The vorticity at which a superconducting ring nucleates in a non-uniform field

The linearized Ginzburg–Landau operator H = (−i∇ − A)² acts on the continuum ring 1/3 < r < 1, with ∂ψ/∂r = 0 at r = 1/3 and ∂ψ/∂r = 0 at r = 1. The field is B = 6 − 8r², in the hole too, so A_φ = 3r − 2r³. Which angular factor e^(imφ) has the lowest level E, and what is E?

Bounds are rounded outwards (lower ones down, upper ones up). Gaps come from the printed numbers.

The enclosed flux is Φ = 3r² − 2r⁴ quanta, and sector m has the potential (m − Φ)²/r². Since 25/81 ≤ Φ ≤ 1.125, any m < 0 or m > 2 has a higher potential everywhere than the nearer of those two, and can't be lowest. Put r = 1/3 + (2/3)x and call the radial function f(x). For f > 0 obeying the boundary conditions, a sector's lowest level lies within the range of Hf/f (Barta). When its numerator and denominator are expanded in x^j(1 − x)^(n − j), with n the larger degree, Hf/f is a weighted mean of the ratios of their coefficients. Numerical solutions suggest separating the sectors at 1.1.

m = 1: Hf = [−(6561 + 26244x + 26244x²)f″ − (13122 + 26244x)f′ + (12544 − 41216x + 6976x² + 72832x³ − 18368x⁴ − 54272x⁵ + 1024x⁶ + 16384x⁷ + 4096x⁸)f]/(2916 + 11664x + 11664x²), with f′(1) = 0 and f′(0) = 0.
  f = 7 + 5x² − 6x³ + 2x⁴, f′ = 10x − 18x² + 8x³,
  Hf/f = (11099 − 222988x + 305094x² + 455412x³ − 330560x⁴ − 70016x⁵ − 253856x⁶ + 49600x⁷ + 161344x⁸ − 16384x⁹ − 37888x¹⁰ + 4096x¹¹ + 4096x¹²)/(10206 + 40824x + 48114x² + 20412x³ − 2916x⁴ − 23328x⁵ + 11664x⁶).
The ratios are 11099/10206 ≈ 1.09, −89800/163296 ≈ −0.55, −1415240/1170774 ≈ −1.21, −6316208/4992192 ≈ −1.27, −13801637/14133852 ≈ −0.98, −14504016/28016928 ≈ −0.52, −440280/39876300 ≈ −0.01, 18580320/41057280 ≈ 0.45, 24371361/30354102 ≈ 0.80, 15600600/15723072 ≈ 0.99, 5435424/5422302 ≈ 1.00, 944784/1119744 ≈ 0.84, 59049/104976 ≈ 0.56, all below 1.1.

m = 0: Hf = [−(6561 + 13122x)f″ − 13122f′ + (2500 + 13400x + 19056x² − 6752x³ − 25600x⁴ − 3072x⁵ + 7168x⁶ + 2048x⁷)f]/(2916 + 5832x).
  f = 4 − x² + 2x³ − x⁴, f′ = −2x + 6x² − 4x³,
  Hf/f = (11561 + 13678x − 41870x² + 87272x³ − 48578x⁴ + 9588x⁵ + 10856x⁶ − 16592x⁷ + 6144x⁸ + 7680x⁹ − 1536x¹⁰ − 1024x¹¹)/(5832 + 11664x − 1458x² + 4374x⁴ − 2916x⁵).
The ratios are 11561/5832 ≈ 1.98, 140849/75816 ≈ 1.86, 730765/435942 ≈ 1.68, 2233517/1474038 ≈ 1.52, 4598768/3276126 ≈ 1.40, 6809640/5049054 ≈ 1.35, 7447896/5524362 ≈ 1.35, 6002208/4299642 ≈ 1.40, 3458943/2334258 ≈ 1.48, 1346463/841266 ≈ 1.60, 322947/180792 ≈ 1.79, 37179/17496 ≈ 2.13, all above 1.1.

m = 2: Hf = [−(6561 + 26244x + 26244x²)f″ − (13122 + 26244x)f′ + (75076 − 100832x − 31904x² + 114304x³ + 2368x⁴ − 54272x⁵ + 1024x⁶ + 16384x⁷ + 4096x⁸)f]/(2916 + 11664x + 11664x²).
  f = 2 + 8x² − 15x³ + 11x⁴ − 3x⁵, f′ = 16x − 45x² + 44x³ − 15x⁴,
  Hf/f = (22588 − 120515x + 891695x² − 904582x³ − 379827x⁴ + 959184x⁵ − 871008x⁶ + 458064x⁷ + 256800x⁸ − 244192x⁹ − 19456x¹⁰ + 57856x¹¹ − 2048x¹² − 6144x¹³)/(2916 + 11664x + 23328x² + 24786x³ − 24786x⁴ − 27702x⁵ + 46656x⁶ − 17496x⁷).
The ratios are 22588/2916 ≈ 7.75, 173129/49572 ≈ 3.49, 1207379/390744 ≈ 3.09, 7410241/1885194 ≈ 3.93, 29254698/6157134 ≈ 4.75, 73380057/14240286 ≈ 5.15, 122151330/23847048 ≈ 5.12, 138718710/29215404 ≈ 4.75, 108201420/26214840 ≈ 4.13, 57502791/17070264 ≈ 3.37, 20583315/7873200 ≈ 2.61, 5010417/2445066 ≈ 2.05, 879174/459270 ≈ 1.91, 98415/39366 ≈ 2.50, all above 1.1.

So the ground state has m = 1. Polynomials fitted to flatten Hf/f about the numerical energies, checked exactly, for it and for m = 0, which lies about 1.32 higher:
degree | E ≥ | E ≤ | m = 0 level ≥ | ≤ | E's gap/splitting | seconds
3 | −0.8 | 2.7 | 0.8 | 2.1 | 2.7 | 0.01
4 | −0.6 | 1.4 | 1.616 | 1.646 | 1.5 | 0.02
6 | 0.20 | 0.44 | 1.621 | 1.638 | 0.18 | 0.02
8 | 0.297 | 0.327 | 1.6293 | 1.6305 | 0.023 | 0.03
11 | 0.31121 | 0.31221 | 1.629901 | 1.629926 | 7.6e-4 | 0.05
15 | 0.3116993 | 0.3117084 | 1.62991355 | 1.62991373 | 6.9e-6 | 0.07

The candidate sectors' lowest levels are about 1.630 (m = 0), 0.312 (m = 1) and 3.322 (m = 2).

The lowest sector as B is scaled:
factor | m | lower | upper
0.3 | 0 | 0.1467 | 0.1468
0.55 | 0 | 0.4932 | 0.4933
0.85 | 1 | 0.4176 | 0.4177
1 | 1 | 0.3116 | 0.3118
1.1 | 1 | 0.2808 | 0.2809
So E is lower at factor 0.85 than at 0.55, although the field is stronger.